Do 5pπ and 6fσ cross in LiHe⁴⁺?

An electron in ℝ³ has H = −½Δ − 3/r_A − 2/r_B in atomic units, with A and B fixed R apart. In ξ = (r_A+r_B)/R and η = (r_B−r_A)/R, the level 5pπ has axial angular momentum m = 1, 3 nodes in ξ and no node in η, and 6fσ has m = 0, 2 nodes in ξ and 3 nodes in η (the names are those of the united atom). Are their energies E(R) ever equal?

Bounds are rounded outwards (lower ones down, upper ones up). The column "apart by at least" and the percentage come from the printed bounds.

5pπ starts from charge 5's 5p as −1/2 + (2/25)R². At large R, 5pπ becomes A's n = 5 parabolic state with n₁ = 3, n₂ = 0, at −9/50. There it is about −9/50 − 2/R + 15/R².
6fσ starts from charge 5's 6f as −25/72 − 0.004409R². 3sσ, 4pσ, 5dσ and 6fσ never cross, so at large R they end at −1/2 (n = 3 on A), −9/32 (n = 4 on A), −2/9 (n = 3 on B) and −9/50 (n = 5 on A), 6fσ with parabolic numbers n₁ = 2, n₂ = 2. There it is about −9/50 − 2/R.
These series put 5pπ lower at small R and 6fσ lower at large R.

With E = −2p²/R², 2r_Ar_B(H−E) is the sum of X = −∂(ξ²−1)∂ + m²/(ξ²−1) + p²(ξ²−1) − 5Rξ on ξ > 1 and Y = −∂(1−η²)∂ + m²/(1−η²) + p²(1−η²) − Rη on |η| < 1. 5pπ pairs X's fourth eigenvalue α with Y's lowest β, and 6fσ the third with the fourth. As α + β grows with p and vanishes at the level, a level is above a trial energy exactly when its α + β > 0 there. On Laguerre and Legendre series, X and Y are diagonal plus a sum of squares. Dropping the squares beyond a cut gives exact floors under α and β, and zeroing the coefficients beyond it gives ceilings.
At R = 2 and p = 0.9, 5pπ has α ≤ −3.3 and β ≤ 2.5, so α + β ≤ −0.8; 6fσ has α ≥ −11.1 and β ≥ 12.4, so α + β ≥ 1.3. So 5pπ < −2(0.9/2)² < 6fσ.
At R = 3.5 and p = 1.55, 5pπ has α ≥ −2.3 and β ≥ 3.1, so α + β ≥ 0.8; 6fσ has α ≤ −14.4 and β ≤ 13.4, so α + β ≤ −1. So 6fσ < −2(1.55/3.5)² < 5pπ.
Hence they cross between 2 and 3.5. At 3.5, cuts at N Laguerre and L Legendre terms give:
N | L | 6fσ | 5pπ | apart by at least | time
5 | 5 | [−0.436, −0.416] | [−0.423, −0.379] | overlap | 8 ms
6 | 5 | [−0.436, −0.416] | [−0.380, −0.379] | 0.036 | 8 ms
6 | 7 | [−0.4175, −0.4174] | [−0.3795, −0.3794] | 0.0379 | 7 ms

Bisecting [2, 3.5], with cuts that enclose each level to 1/30 of their difference before rounding:
R | 5pπ | 6fσ | lower | N, L (each the larger of the two levels')
3 | [−0.393, −0.391] | [−0.407, −0.405] | 6fσ | 7, 7
2.5 | [−0.407, −0.406] | [−0.390, −0.388] | 5pπ | 7, 6
2.8 | [−0.3975, −0.3973] | [−0.3999, −0.3998] | 6fσ | 7, 7
2.6 | [−0.404, −0.403] | [−0.393, −0.392] | 5pπ | 7, 6
2.7 | [−0.4003, −0.4001] | [−0.3963, −0.3962] | 5pπ | 7, 7
2.75 | [−0.39877, −0.39876] | [−0.39807, −0.39804] | 5pπ | 7, 7
2.78 | [−0.3980, −0.3979] | [−0.3992, −0.3991] | 6fσ | 7, 7
2.76 | [−0.398482, −0.398480] | [−0.398409, −0.398407] | 5pπ | 7, 8
2.77 | [−0.39820, −0.39819] | [−0.39878, −0.39875] | 6fσ | 7, 7
2.765 | [−0.39835, −0.39833] | [−0.39859, −0.39858] | 6fσ | 7, 8
A crossing lies in [2.76, 2.765], a range of 0.18%. The product RE falls as R grows, by the virial theorem, so the energy there is between 2.765×(−0.39834)/2.76 ≥ −0.3991 and 2.76×(−0.39848)/2.765 ≤ −0.3977, using long cuts for 5pπ's floor at 2.765 and its ceiling at 2.76.

There, uncertified, 5pπ has kinetic energy 0.320, ⟨ξ⟩ = 3.25 and ⟨η⟩ = 0.29 in its eigenfunctions of X and Y, and 6fσ has 0.496, 2.52 and −0.06, so the slopes differ by 0.176/2.76 ≈ 0.064.

Since RE falls, on a stretch [x, y] the difference 5pπ − 6fσ is at least (y × 5pπ's floor at y − x × 6fσ's ceiling at x)/y:
on [5, 6], (5×0.422 − 6×0.336)/6 ≥ 0.0156;
on [4.28, 5], (4.28×0.423 − 5×0.35)/5 ≥ 0.0120;
on [3.8, 4.28], (3.8×0.421 − 4.28×0.363)/4.28 ≥ 0.0107;
on [3.5, 3.8], (3.5×0.417 − 3.8×0.373)/3.8 ≥ 0.0110.
That excludes a crossing from 3.5 to 6.